Exact dimer ground states of the spin-(1, 1, 5/2) diamond chain

Each cell n ∈ ℤ has spins aₙ, bₙ and cₙ of lengths 1, 1 and 5/2 (ħ = 1), in that order. With Tₙ = aₙ + bₙ,

H = D + λV, D = Σₙ 0.5 Tₙ², V = Σₙ [cₙ·Tₙ₊₁ + cₙ·Tₙ].

Singlets on these dimers have energy 0. Bracket the range −λ₋ ≤ λ ≤ λ₊ in which no state is lower.

If C is a spin, or a sum of spins, outside a dimer of total spin T, and has length at most ℓ, then −r T²/2 ≤ C·T ≤ ℓ T²/2, with r = 1 for ℓ = ½ and ℓ + 1 otherwise, the triplet being the worst case. H ≥ 0 as long as each dimer's term in D pays for its terms in λV.

For λ > 0, the terms of V, grouped by dimer, obey (cₙ₋₁ + cₙ)·Tₙ ≥ −6 Tₙ²/2, so λ₊ ≥ 1/6.

Any state with ⟨λV⟩ < 0 wins once |λ| > ⟨D⟩/|⟨V⟩|. Trial states that gained little or nothing are left out. As a product state that repeats every two cells, couple a₁ with b₁ to a singlet, so that ⟨a₁·b₁⟩ = −2; couple c₁ with a₂ to total spin 3/2, pointing up, so that ⟨c₁·a₂⟩ = −7/2, ⟨cᶻ₁⟩ = 21/10 and ⟨aᶻ₂⟩ = −3/5; likewise c₂ with b₂, pointing up. Per cell this has ⟨D⟩ = 59/50 and ⟨V⟩ = −119/25, so λ₊ ≤ 59/238 ≈ 0.2479. The best state of a finite run, with singlets and unpolarized lone spins elsewhere, gives λ₊ ≤ 1/6 on c₁…c₂ (total spin 4). So λ₊ = 1/6 exactly. The upper bound comes from the finite run c₁…c₂, by a separate certificate that is not printed.

For λ < 0, the terms of −V, grouped by dimer, obey −(cₙ₋₁ + cₙ)·Tₙ ≥ −5 Tₙ²/2, so λ₋ ≥ 1/5.

As a product state that repeats every cell, point a₁, b₁, c₁ up. Per cell this has ⟨D⟩ = 3 and ⟨V⟩ = 10, so λ₋ ≤ 3/10 ≈ 0.3000. Finite runs give λ₋ ≤ 1/5 on c₁…c₂ (total spin 6). So λ₋ = 1/5 exactly. The upper bound comes from the finite run c₁…c₂, by a separate certificate that is not printed.